A one-dimensional mixture of four Bose gases with contact repulsion

Spinless particles fill an infinite line, with ħ = 1, total density 1 and pair potentials λc δ(x − x′). We bound the ground-state energy per particle, E, at λ = 0.02, 0.1, 1 and 2.

Species | Density | Mass | c with A | c with B | c with C | c with D
A (boson) | 0.4 | 1 | 3 | 1 | 3 | 3
B (boson) | 0.2 | 1.25 | 1 | 8 | 2 | 1
C (boson) | 0.2 | 4 | 3 | 2 | 4 | 2
D (boson) | 0.2 | 1 | 3 | 1 | 2 | 3

Bounds on E and e(γ) are rounded outwards (lower ones down, upper ones up). Gaps come from the printed numbers.

A Lieb–Liniger gas of density n, inverse mass μ and coupling g has the energy density μn³e(γ)/2, with γ = g/(μn). Here e rises from γ at weak coupling to π²/3, and is enclosed from its integral equation, at the unrounded γ. The lowest state of any symmetry is bosonic, so this is a lower bound for any set of species that share μ and g. Split H into such pieces, where the μ's of those that hold a species add to at most its 1/mass, and the g's of those that hold a pair to at most its λc. The pieces' energies add to a lower bound.

λ | Piece | n | μ | g | γ | e(γ) ≥ | Energy
0.02 | ABCD | 1 | 0.11 | 0.02 | 0.182 | 0.1510 | 0.008305
0.02 | ACD | 0.8 | 0.09 | 0.02 | 0.278 | 0.2206 | 0.005083
0.02 | AD | 0.6 | 0.797 | 0.02 | 0.0418 | 0.03830 | 0.003297
0.02 | BC | 0.4 | 0.037 | 0.02 | 1.35 | 0.8000 | 0.000947
0.02 | B | 0.2 | 0.653 | 0.12 | 0.919 | 0.5987 | 0.001564
0.02 | C | 0.2 | 0.013 | 0.02 | 7.69 | 2.116 | 0.000110
So E ≥ 0.01930. Unused coupling: AC 0.02.
0.1 | ABCD | 1 | 0.13 | 0.1 | 0.769 | 0.5206 | 0.03384
0.1 | ACD | 0.8 | 0.1 | 0.1 | 1.25 | 0.7557 | 0.01935
0.1 | AD | 0.6 | 0.77 | 0.1 | 0.216 | 0.1767 | 0.01469
0.1 | BC | 0.4 | 0.02 | 0.1 | 12.5 | 2.461 | 0.00158
0.1 | B | 0.2 | 0.65 | 0.6 | 4.62 | 1.702 | 0.00443
So E ≥ 0.0738. Unused coupling: AC 0.1, CC 0.1.
1 | ABCD | 1 | 0.25 | 1 | 4.00 | 1.584 | 0.1980
1 | AD | 0.6 | 0.75 | 2 | 4.44 | 1.671 | 0.1354
1 | B | 0.2 | 0.55 | 7 | 63.6 | 3.092 | 0.0068
So E ≥ 0.340. Unused coupling: AC 2, BC 1, CC 3, CD 1.
2 | ABCD | 1 | 0.25 | 1.5 | 6.00 | 1.918 | 0.2398
2 | ABD | 0.8 | 0.15 | 0.482 | 4.02 | 1.587 | 0.0609
2 | AD | 0.6 | 0.6 | 4 | 11.1 | 2.383 | 0.1544
2 | B | 0.2 | 0.4 | 14.018 | 175 | 3.216 | 0.0051
So E ≥ 0.460. Unused coupling: AA 0.018, AB 0.018, AC 4.5, AD 0.018, BC 2.5, BD 0.018, CC 6.5, CD 2.5, DD 0.018.

From above, a group of species shares one Lieb–Liniger wavefunction, with μ averaged over its particles and g over its pairs. Groups that overlap are independent, and add the mean field λc n n′ for each two of their species. Separate domains divide the line; n is then the density inside one, and its energy is weighted by its share.

λ | Group | Domain (share) | n | μ | g | γ | e(γ) ≤ | Energy
0.02 | ACD | 1 (1) | 0.8 | 13/16 | 0.05875 | 0.0904 | 0.07939 | 0.016513
0.02 | B | 1 (1) | 0.2 | 0.8 | 0.16 | 1.00 | 0.6393 | 0.002046
Mean field adds 0.004000, so E ≤ 0.02256.
0.1 | A | 1 (0.59) | 40/59 | 1 | 0.3 | 0.443 | 0.3302 | 0.03035
0.1 | B | 1 (0.59) | 20/59 | 0.8 | 0.8 | 2.95 | 1.339 | 0.01231
0.1 | C | 2 (0.41) | 20/41 | 0.25 | 0.4 | 3.28 | 1.424 | 0.00847
0.1 | D | 2 (0.41) | 20/41 | 1 | 0.3 | 0.615 | 0.4346 | 0.01034
Mean field adds 0.03307, so E ≤ 0.0946.
1 | AD | 1 (0.81) | 20/27 | 1 | 3 | 4.05 | 1.595 | 0.2626
1 | B | 1 (0.81) | 20/81 | 0.8 | 8 | 40.5 | 2.989 | 0.0146
1 | C | 2 (0.19) | 20/19 | 0.25 | 4 | 15.2 | 2.580 | 0.0715
Mean field adds 0.1481, so E ≤ 0.497.
2 | AD | 1 (0.83) | 60/83 | 1 | 6 | 8.30 | 2.175 | 0.3410
2 | B | 1 (0.83) | 20/83 | 0.8 | 16 | 83.0 | 3.137 | 0.0146
2 | C | 2 (0.17) | 20/17 | 0.25 | 8 | 27.2 | 2.858 | 0.0989
Mean field adds 0.2892, so E ≤ 0.744.

Method | λ = 0.02 | λ = 0.1 | λ = 1 | λ = 2
E ≥, pieces of one species (0.03 s per λ) | 0.00794 | 0.0275 | 0.090 | 0.107
E ≥, pieces of up to two species (0.1 s) | 0.01439 | 0.0541 | 0.231 | 0.296
E ≥, pieces of up to three species (0.2 s) | 0.01892 | 0.0706 | 0.333 | 0.454
E ≥, pieces of up to four species (0.2 s) | 0.01930 | 0.0738 | 0.340 | 0.460
E ≤, all independent | 0.02315 | 0.1036 | 0.851 | 1.628
E ≤, one group | 0.02332 | 0.1015 | 0.570 | 0.800
E ≤, all apart | 0.03415 | 0.1389 | 0.638 | 0.841
E ≤, best grouping | 0.02256 | 0.0946 | 0.497 | 0.744
best gap/upper bound | 14% | 22% | 32% | 38%